Two-electron density-matrix bounds for triplet SeO, (12e, 8o)

The bond length is set to 1.64 Å. H is the Coulomb Hamiltonian of 12 electrons in the 8 natural orbitals of a ³A₂ CASSCF/def2-TZVP solution, with 15 inner orbitals (8 a₁, 1 a₂, 3 b₁, 3 b₂) kept full. This finite model is defined by its integrals in double precision, and its lower bounds say nothing about the continuum.

Orbitals (C2v labels; main atomic weights):
1 (a₁): mainly s (σ); O 2s 72%, Se 4s 27%
2 (a₁): mainly s (σ); Se 4s 64%, O 2s 21%
3 (b₁), 4 (b₂): π; O 2p 59%, Se 4p 40%
5 (a₁): σ; O 2p 64%, Se 4p 32%
6 (b₁), 7 (b₂): π*; Se 4p 60%, O 2p 39%
8 (a₁): σ*; Se 4p 52%, O 2p 24%

The determinant Φ with occupations |22222110⟩ and unpaired spins up lies at −2474.6670 hartree. E is H's lowest triplet eigenvalue, in millihartree (mEh) from there, and −E will be called the correlation energy. How closely does each positivity condition bound E, and what does it forbid?

Energy bounds are rounded outwards (lower ones down, upper ones up). The gaps and percentages that follow come from the printed numbers, and are rounded down where marked ≥.

⟨H⟩ is linear in the one- and two-electron density matrices (the moments), so its minimum under conditions that every state obeys is a lower bound, here certified in interval arithmetic. The minimizing moments are called the optimum. With annihilators a, occupations n = a†a and their total N, ⟨B†B⟩ ≥ 0 for any linear combination B of monomials aa (D), a†a† (Q) or a†a (G). For aaa (T1) or a†aa (T2), the three-electron terms cancel in ⟨B†B + BB†⟩ ≥ 0. With S_z = S = 1, the sum rules are ⟨X(N↑ − 7)⟩ = ⟨X(N↓ − 5)⟩ = ⟨XS₊⟩ = 0 for X = 1 or a†a. They fix 21 ↑↑, 35 ↑↓ and 10 ↓↓ electron pairs, and 0, 3 and 3 hole pairs. The 876 distinct moments fill blocks of these sizes.
operators | A₁ | A₂ | B₁ | B₂
D, Q, ΔS_z = 0 | 24 | 8 | 16 | 16
D, Q, ΔS_z = ±1 | 8 | 4 | 8 | 8
G, ΔS_z = 0 | 48 | 16 | 32 | 32
G, ΔS_z = ±1 | 24 | 8 | 16 | 16
T1, ΔS_z = ±1/2 | 64 | 48 | 56 | 56
T1, ΔS_z = ±3/2 | 12 | 16 | 14 | 14
T2, ΔS_z = ±1/2 | 224 | 144 | 184 | 184
T2, ΔS_z = ±3/2 | 64 | 48 | 56 | 56

H couples Φ by V = 114 mEh to a function with occupations |22112220⟩ that lies Δ = 420 above it, so those two alone reach about Δ/2 − √(V² + Δ²/4) = −29. Full CI (96 ³A₂ functions) gives a state Ψ with the leading weights |22222110⟩ 0.932, |22112220⟩ 0.028, |22121211⟩ 0.014, |22211121⟩ 0.014, |22220112⟩ 0.0077, |22110222⟩ 0.0014 and occupations 1.999, 1.997, 1.956, 1.956, 1.953, 1.044, 1.044, 0.051. Ψ proves E ≤ −80.0039 and is numerically exact, so a lower bound's gap to that is its own slack. Among cheaper upper bounds, CISD (47 functions) gives −75.5 and CISDT (84 functions) gives −77.6, with excitations counted by orbital occupations.

In the ladder, Pauli caps each spin orbital at one electron. An eigenvalue is the least value of a condition's mean square over B with coefficients of norm 1, and the last column has those below −10⁻⁵ of the next two conditions, at each optimum.
conditions | E ≥ | gap | gap over −E | seconds | eigenvalues
D | −13637 | 13556.9961 | 16945% | 0.8 | Q −4.8, G −30
D+Pauli | −9449 | 9368.9961 | 11711% | 0.7 | Q −1.0, G −9.0
DQ | −303 | 222.9961 | 279% | 1.0 | G −0.60, T1 −0.28
DG | −94.37 | 14.3661 | 18% | 1.3 | Q −0.029, T1 −0.0081
DQG | −82.88 | 2.8761 | 3.6% | 1.4 | T1 −0.0012, T2 −0.0039
DQG+T1 | −82.59 | 2.5861 | 3.2% | 2.9 | T2 −0.0033
DQG+T2 | −80.1218 | 0.1179 | 0.15% | 16 | –
DQG+T1+T2 | −80.1218 | 0.1179 | 0.15% | 18 | –

D alone lets orbital 1 [mainly s (σ)] hold 5.63 electrons, and Pauli closes 31% of the D gap.

The D+Pauli optimum violates Q, for example on orbitals 2 [mainly s (σ)] and 3 [π]. For B = a†₂↑a†₃↑, B†B = (1−n₂↑)(1−n₃↑) = 1 − n₂↑ − n₃↑ + n₂↑n₃↑ has the rounded mean 0.000 in Ψ, but −0.858 in that optimum. In all, Q closes 98% of the D+Pauli gap. Imposing this inequality alone gives E ≥ −9423, or 0.3% of the gain from Q. All of Q on these 2 orbitals gives E ≥ −9385, or 0.7% of that gain.

The DQ optimum violates G, for example on orbitals 3 [π], 5 [σ], 6 [π*] and 8 [σ*]. Take B₁ = a†₆↓a₃↓, B₂ = a†₅↑a₈↑ and B₃ = a†₅↓a₈↓.
rounded mean of | Ψ | DQ
B₁†B₁ = n₃↓(1−n₆↓) = n₃↓ − n₃↓n₆↓ | 0.956 | 0.855
B₂†B₂ = (1−n₅↑)n₈↑ = n₈↑ − n₅↑n₈↑ | 0.025 | 0.140
B₃†B₃ = (1−n₅↓)n₈↓ = n₈↓ − n₅↓n₈↓ | 0.021 | 0.139
B₁†B₂ = a†₃↓a₆↓a†₅↑a₈↑ = a†₃↓a†₅↑a₈↑a₆↓ | −0.087 | −0.342
B₁†B₃ = a†₃↓a₆↓a†₅↓a₈↓ = a†₃↓a†₅↓a₈↓a₆↓ | −0.077 | −0.342
B₂†B₃ = a†₈↑a₅↑a†₅↓a₈↓ = −a†₅↓a†₈↑a₈↓a₅↑ | 0.014 | 0.000
For B = B₁ + B₂ + B₃, the last column gives ⟨B†B⟩ = 0.855 + 0.140 + 0.139 − 2×0.342 − 2×0.342 + 2×0.000 = −0.234, against 0.702 in Ψ. In all, G closes 99% of the DQ gap. Imposing this 3×3 block alone gives E ≥ −288, or 6.8% of the gain from G. All of G on these 4 orbitals gives E ≥ −216.0, or 40% of that gain.

The DG optimum violates Q, for example on orbitals 5 [σ] and 8 [σ*]. For B = a†₅↑a†₈↑, B†B = (1−n₅↑)(1−n₈↑) = 1 − n₅↑ − n₈↑ + n₅↑n₈↑ has the rounded mean 0.000 in Ψ, but −0.009 in that optimum. In all, Q closes 80% of the DG gap. Imposing this inequality alone gives E ≥ −93.69, or 5.9% of the gain from Q. All of Q on these 2 orbitals gives E ≥ −93.11, or 11% of that gain.

The DQG optimum violates T1, for example on orbitals 4 [π] and 6, 7 [π*]. For B = a₇↓a₆↓a₄↓ (braces are anticommutators), {B†, B} = n₄↓n₆↓n₇↓ + (1−n₄↓)(1−n₆↓)(1−n₇↓) = 1 − n₄↓ − n₆↓ − n₇↓ + n₄↓n₆↓ + n₄↓n₇↓ + n₆↓n₇↓ has the mean 0.00036 in Ψ, but −0.00018 in that optimum. In all, T1 closes 10% of the DQG gap. Imposing this inequality alone gains next to nothing. All of T1 on these 3 orbitals gains next to nothing.

The DQG optimum violates T2, for example on orbitals 3 [π], 5 [σ], 6 [π*] and 8 [σ*]. Take B₁ = a†₃↑a₈↓a₆↓ and B₂ = a†₈↑a₈↓a₅↓.
rounded mean of | Ψ | DQG
{B₁†, B₁} = (1−n₃↑)n₆↓n₈↓ + n₃↑(1−n₆↓)(1−n₈↓) = n₃↑ − n₃↑n₆↓ − n₃↑n₈↓ + n₆↓n₈↓ | 0.94034 | 0.93573
{B₂†, B₂} = n₅↓(1−n₈↑)n₈↓ + (1−n₅↓)n₈↑(1−n₈↓) | 0.00090 | 0.00003
{B₁†, B₂} = [n₈↓ + (1−n₈↓)]a†₆↓a†₈↑a₅↓a₃↑ = a†₆↓a†₈↑a₅↓a₃↑ | 0.01498 | 0.01884
In the last column the cross term's size exceeds the Cauchy–Schwarz limit √(0.93573×0.00003) = 0.00530. For B = B₁ − 31B₂, ⟨B†B + BB†⟩ = 0.93573 + 961×0.00003 − 62×0.01884 = −0.20352, against 0.87648 in Ψ. In all, T2 closes 96% of the DQG gap. Imposing this 2×2 block alone gains next to nothing. All of T2 on these 4 orbitals gives E ≥ −82.83, or 1.8% of the gain from T2.

The DQG+T1 optimum violates T2, for example on orbitals 3, 4 [π], 5 [σ], 6, 7 [π*] and 8 [σ*]. Take B₁ = a†₃↑a₈↓a₆↓, B₂ = a†₄↑a₈↓a₇↓ and B₃ = a†₈↑a₈↓a₅↓.
rounded mean of | Ψ | DQG+T1
{B₁†, B₁} = (1−n₃↑)n₆↓n₈↓ + n₃↑(1−n₆↓)(1−n₈↓) = n₃↑ − n₃↑n₆↓ − n₃↑n₈↓ + n₆↓n₈↓ | 0.94034 | 0.93567
{B₂†, B₂} = (1−n₄↑)n₇↓n₈↓ + n₄↑(1−n₇↓)(1−n₈↓) | 0.94034 | 0.93567
{B₃†, B₃} = n₅↓(1−n₈↑)n₈↓ + (1−n₅↓)n₈↑(1−n₈↓) | 0.00090 | 0.00034
{B₁†, B₂} = −[n₈↓ + (1−n₈↓)]a†₄↑a†₆↓a₇↓a₃↑ = −a†₄↑a†₆↓a₇↓a₃↑ | 0.00033 | 0.00046
{B₁†, B₃} = [n₈↓ + (1−n₈↓)]a†₆↓a†₈↑a₅↓a₃↑ = a†₆↓a†₈↑a₅↓a₃↑ | 0.01498 | 0.01668
{B₂†, B₃} = [n₈↓ + (1−n₈↓)]a†₇↓a†₈↑a₅↓a₄↑ = a†₇↓a†₈↑a₅↓a₄↑ | 0.01498 | 0.01668
For B = B₁ + B₂ − 40B₃, the last column gives ⟨B†B + BB†⟩ = 0.93567 + 0.93567 + 1600×0.00034 + 2×0.00046 − 80×0.01668 − 80×0.01668 = −0.25254, against 0.92454 in Ψ. In all, T2 closes 95% of the DQG+T1 gap. Imposing this 3×3 block alone gains next to nothing. All of T2 on these 6 orbitals gives E ≥ −81.481, or 45% of the gain from T2.

The optima's moments, here and above, are uncertified. In this selection, n with no arrow counts both spins, and S is an orbital's spin.
rounded mean of | Ψ | DQG+T1+T2 | DQG+T1 | DQG | DQ
n₁ | 1.999 | 1.999 | 1.999 | 1.999 | 1.998
n₂ | 1.997 | 1.998 | 1.997 | 1.997 | 1.986
n₃, n₄ | 1.956 | 1.956 | 1.953 | 1.952 | 1.855
n₅ | 1.953 | 1.952 | 1.949 | 1.949 | 1.722
n₆, n₇ | 1.044 | 1.044 | 1.047 | 1.048 | 1.145
n₈ | 0.051 | 0.052 | 0.056 | 0.056 | 0.294
a†₈↑a†₈↓a₅↓a₅↑ | −0.091 | −0.092 | −0.094 | −0.096 | −0.341
a†₈↑a†₈↓a₂↓a₂↑ | −0.026 | −0.025 | −0.029 | −0.029 | −0.014
a†₈↑a†₈↓a₃↓a₃↑ | −0.017 | −0.017 | −0.018 | −0.020 | −0.015
S₆·S₇ | 0.236 | 0.236 | 0.234 | 0.234 | 0.212
S₅·S₈ | −0.020 | −0.020 | −0.023 | −0.022 | 0.000

So −80.1218 ≤ E ≤ −80.0039. CISD provably holds at least 75.5/82.88 ≥ 91.0% of the correlation energy by DQG, and 75.5/80.1218 ≥ 94.2% by DQG+T1+T2.